12 repelling beads joined by 16 springs

Classical beads a to l move in a plane. Each of the springs ab, aj, bc, bk, cd, ch, de, di, ef, el, fg, gh, gl, hi, ij, jk has the energy r²/2, and each of the 66 pairs of beads adds 1/r, r being their distance. Springs can cross. Enclose the lowest energy E₀.

Bounds are rounded outwards (lower ones down, upper ones up), the best c down, and energies in other dimensions up. Unless stated otherwise, gaps come from the printed bounds.

For any w > 0, 1/r ≥ m(w) − wr²/2 with m = (3/2)w^(1/3), and equality at w = 1/r³. Giving each pair a weight w leaves Σ m(w) plus a quadratic form in the positions, with the matrix Ω = L − L(w), where L is the springs' graph Laplacian and L(w) that of the weights. So Ω ⪰ 0 proves E₀ ≥ Σ m(w).

Equal weights. The degrees are 2, 3, 3, 3, 3, 2, 3, 3, 3, 3, 2, 2, and det(λ − L) = λ(λ − 2)⁴(λ − 4)³(λ² − 6λ + 2)(λ² − 6λ + 6). Its lowest nonzero root, 0.35425, must cover the eigenvalue 12w of L(w), so w = 0.02952 (rounded down) and E₀ ≥ 30.59.

Paths. There are 16, 22, 16, 8, 4 pairs at graph distances D = 1, 2, 3, 4, 5. Try w = c/D³. By Cauchy–Schwarz a pair's r² is at most D times the sum of r² along a shortest path, so it loads each spring there by c/D², shared equally among such paths. The loads, divided by c, are
bc de gh ij: 1 + 4/4 + 5/9 + 4/16 + 2/25 = 2.8856
cd ch di hi: 1 + 3/4 + 4/9 + 2/16 + 1/25 = 2.3594
ab aj bk ef el fg gl jk: 1 + 2/4 + (3/2)/9 + 1/16 + 1/25 = 1.7692
Loads up to 1 keep Ω ⪰ 0, so c ≈ 0.347. The unrounded c gives m ≈ 1.0536, 0.5268, 0.3512, 0.2634, 0.2107 and E₀ ≥ 37.01. Testing Ω directly allows c = 0.4381, for 40.02.

Free weights. E is convex in the Gram matrix of the beads, so its minimum in 11 dimensions is easy to find, and its unrounded distances give the best w, here rounded down.
pairs | D | r | w | m | r in 2D
ab aj bk ef el fg gl jk | 1 | 1.225 | 0.543 | 1.2237 | 0.95–1.53
bc de gh ij | 1 | 1.597 | 0.245 | 0.9386 | 1.57
cd ch di hi | 1 | 1.375 | 0.384 | 1.0903 | 1.09–1.64
ac ai ck df dl fh hl ik | 2 | 2.478 | 0.0657 | 0.6053 | 2.52–2.78
ak fl | 2 | 1.419 | 0.35 | 1.0571 | 1.13
bd bh ce cg dj ei gi hj | 2 | 2.740 | 0.0485 | 0.5470 | 2.65–2.93
bj eg | 2 | 1.483 | 0.306 | 1.0108 | 1.26
ci dh | 2 | 1.413 | 0.354 | 1.0611 | 1.23
ad ah cf cl dk fi hk il | 3 | 3.364 | 0.0262 | 0.4455 | 3.61–3.79
be bg ej gj | 3 | 4.269 | 0.0128 | 0.3509 | 4.22–4.41
bi cj dg eh | 3 | 2.156 | 0.0998 | 0.6958 | 2.00
ae ag bf bl ek fj gk jl | 4 | 4.916 | 0.00841 | 0.3050 | 5.17–5.31
af al fk kl | 5 | 5.569 | 0.00579 | 0.2694 | 6.13–6.23
Ω has the diagonal 0.352, 1.124, 1.252, 1.252, 1.124, 0.352, 1.124, 1.252, 1.252, 1.124, 0.352, 0.352, and exact elimination finds only the positive pivots 0.352, 0.530, 0.394, 0.561, 0.334, 0.006, 0.223, 0.006, 0.04, 0.003, 0.0006. So E₀ ≥ 44.65. Weights of 14 digits (0.02 s) give 44.67, and with the best of 150 descents in 2D,
44.67 ≤ E₀ ≤ 45.85.

Relative to the upper bound, the gap is 33% with equal weights, 19% with paths, 13% with the best c and 2.6% with free weights. The relaxed optimum spans 5 dimensions (numerically), with Σx² = 48.0, 2.10, 2.10, 1.01, 1.01 along its principal axes. The trial has Σx² = 56.5, 4.38. Of the gap, from unrounded values, 10.8% is the quadratic form Ω, and the tangents lose 89.2%, led by the rows of ab (46.3%), cd (15.9%) and ak (8.8%). The best energies found in 1D (54.31) and in 3D (44.68) obey the same bound.